Proving the ground-state spin of a dimer of edge-sharing t₂g ions with nine electrons as the crystal field varies

The cluster has six orbitals and nine electrons, with model parameters in eV:
- ion A: orbitals xz, yz and xy at ε = 0; U = 3, J = 0.7
- ion B: orbitals xz, yz and xy at ε = −2; U = 3, J = 0.7
Each atom has Σ εᵢnᵢ + U Σ nᵢ↑nᵢ↓, plus Kanamori's (U − 5J/2)nᵢnⱼ − 2J Sᵢ·Sⱼ + J(c†ᵢ↑c†ᵢ↓cⱼ↓cⱼ↑ + h.c.) for each pair of its orbitals. The hopping −t Σσ (c†ᵢσ cⱼσ + h.c.) has t = 1.4 for A(xy)–B(xy); t = −0.2 for A(xz)–B(yz) and A(yz)–B(xz).

Let H(λ) be this Hamiltonian with λ eV added to the levels of A(xz) and B(xz). E(S) is the finite model's lowest energy with nine electrons and total spin S. Which spin is lowest at each point of 1.5 ≤ λ ≤ 4?

Lower bounds are rounded down, intervals where the spin is proved are rounded inwards, and those that contain a crossing outwards. Percentages come from the printed intervals.

Values on a grid prove nothing in between, but each E is a minimum of functions linear in λ, and so is concave. It therefore lies above the chord through any two lower bounds, between their points, and below the straight line ⟨H(λ)⟩ of any one trial state, whose slope is that state's occupation of the raised orbitals. The lower bounds below come from verified Cholesky factorizations (the numbers of multiplets are 70 for S = 1/2 and 20 for S = 3/2; 0.09 s in all), and the lines from the lowest state at each point, rounded upwards.

λ | E(1/2) ≥ | line above E(1/2) | E(3/2) ≥ | line above E(3/2)
1.5 | 17.3045 | 14.2914 + 2.0089λ | 17.1194 | 14.0243 + 2.0635λ
2.2 | 18.7093 | 14.2977 + 2.0054λ | 18.5442 | 14.1009 + 2.0198λ
2.5 | 19.2800 | 16.5725 + 1.0831λ | 19.1492 | 14.1142 + 2.0141λ
2.64 | 19.4310 | 16.5946 + 1.0745λ | 19.4310 | 14.1189 + 2.0123λ
4 | 20.8584 | 16.7254 + 1.0333λ | 22.1612 | 14.1428 + 2.0047λ

The lines above E(3/2) from λ = 1.5 and 2.2 meet at λ ≈ 1.75286, at a height of 17.6413. The rival chord, under E(1/2), is at 17.8120 there and clears both ends too, so S = 3/2 on that whole interval. Between λ = 4 and 2.64, the chord under E(3/2) minus the line 16.7254 + 1.0333λ above E(1/2) goes from 1.3026 to −0.022312, which gives S = 1/2 from 4 down to 2.663. The points were chosen one at a time, each near the middle of a long stretch that was still open. Using every interval's chords and the lines from its two ends, they decide this much:

point added | proved | share of the range left open
1.5 and 4 | S = 3/2 on (1.5, 1.78); S = 1/2 on (2.68, 4) | 36%
2.2 | S = 3/2 on (1.5, 2.39); S = 1/2 on (2.67, 4) | 11%
2.5 | S = 3/2 on (1.5, 2.635); S = 1/2 on (2.642, 4) | 0.28%
2.64 | S = 3/2 on (1.5, 2.6396); S = 1/2 on (2.6404, 4) | 0.032%

The quartet and the doublet cross somewhere in 2.6396 ≤ λ ≤ 2.6404. At λ = 2.64 their lines' slopes are 2.0123 and 1.0745, so raising λ favours the doublet.